Delsarte–Yudin bounds for 136 particles on the sphere S¹⁶ with the Riesz repulsion 1/√r

N = 136 classical particles lie on the unit sphere in ℝ¹⁷, and r is the chord between two. The energy E sums 1/√r over all 9180 pairs, and E₀ is its minimum.

Bounds are rounded outwards (lower ones down, upper ones up). Gaps come from the printed bounds.

With t = x·y = 1 − r²/2, a pair has f(t) = 1/(2 − 2t)^(1/4). The zonal polynomials of S¹⁶ are P₁ = t, P₂ = (17t² − 1)/16, P₃ = (19t³ − 3t)/16, P₄ = (133t⁴ − 38t² + 1)/96, … By the addition theorem, each structure factor S_k = 1 + (1/68) Σ_pairs P_k(t) is a sum of squares. For h = Σ c_k P_k,
E = 9248 c₀ − 68 h(1) + Σ_pairs (f − h) + 68 Σ_(k≥1) c_k S_k,
so E₀ ≥ 9248 c₀ − 68 h(1) if h ≤ f and c₁, c₂, … ≥ 0.

Where should h touch f? The uniform moments are ⟨t^j⟩ = 0, 1/17, 0, 3/323, … If S₁ to S_m vanished, a particle's 135 partners would have Σ t^j = 136⟨t^j⟩ − 1 = −1, 7, −1, 5/19, … up to j = m. Rule m, the Gauss or Radau quadrature for these sums, puts w partners at each root t of a polynomial. As f's derivatives are nonnegative, its Hermite interpolant there is an h ≤ f. Each has c_k ≥ 0, and proves E₀ ≥ 68 Σ w f. The last column is the rule's own 1 + Σ w P_(m+1)(t), which no real configuration can make negative. All entries are calculated from the unrounded t and w.
m | polynomial | t (w) | f(t) | lower bound | S_(m+1)
1 | 135t + 1 | −0.007 (135) | 0.8393 | 7705.1 | −7.4
2 | (t + 1)(67t − 3) | −1 (6.74), 0.045 (128.26) | 0.7071, 0.8506 | 7742.5 | −6.8
3 | 59t² + 8t − 3 | −0.303 (50.19), 0.168 (84.81) | 0.7870, 0.8804 | 7763.240 | 0.32
At m = 4 the rule needs w = −0.36 at t = −1. Rule 3 has S₅ = 1.5, S₆ = 1.3, S₇ = 0.81, S₈ = 0.92, S₉ = 1.1, and nothing negative up to k = 16, so by duality those degrees add nothing.

For an explicit h of degree 3, round the nodes to −0.3, −0.3, 0.2, 0.2 (doubled where h is tangent). Calculated unrounded and shown to 7 decimals, f's divided differences are
order 0: 0.7875111, 0.7875111, 0.8891397, 0.8891397
order 1: 0.1514444, 0.2032573, 0.2778562
order 2: 0.1036257, 0.1491977
order 3: 0.0911441
h = 0.7875111 + 0.1514444(t + 0.3) + 0.1036257(t + 0.3)² + 0.0911441(t + 0.3)²(t − 0.2)
= 0.8406301 + 0.2108855t + 0.1400833t² + 0.0911441t³
= 0.8488703 + 0.2252767 P₁ + 0.1318431 P₂ + 0.0767529 P₃.
Here f − h = (t + 0.3)²(t − 0.2)² f⁽⁴⁾(ξ)/24 ≥ 0, h(1) = 1.282743 and E₀ ≥ 7763.12.

The best of 43 numerical descents has, numerically, 136 inequivalent sites, with t from −0.5 to 0.343. Its verified energy gives 7763.240 ≤ E₀ ≤ 7764.087. Random positions average 7798.86, so the correlation energy (the amount that the upper bound saves) is 34.77. Relative to the correlation energy, the gap is 170% at degree 1, 62% at 2 and 2.4% at 3.

Of the remaining gap of 0.847, Σ (f − h) supplies 95.9% (all shares are uncertified, and from unrounded values). Here the trial's pairs are assigned to the relaxed optimum's nearest shell in t:
r | partners, relaxed | partners, trial | share of gap
1.290 | 84.8 | 85.43 | 57.7%
1.614 | 50.2 | 49.57 | 38.2%
The S_k supply 4.1%. Forbidding P_k at degree 3 adds the last column to the relative gap. A 0 means zero within the solvers' tolerance.
k | c_k | relaxed S_k | trial S_k | share of gap | loss
1 | 0.224 | 0 | 2.3×10⁻¹⁰ | under 0.1% | 2000%
2 | 0.130 | 0 | 0.00015 | 0.2% | 167%
3 | 0.0718 | 0 | 0.0068 | 3.9% | 59%

No slack term can exceed the gap, so a ground state has every r ≥ 0.22 (by interval bounds on the last f − h; the trial's least is 1.146) and S₁ ≤ 0.847/(68c₁) ≤ 0.056, or |Σx| ≤ 2.8.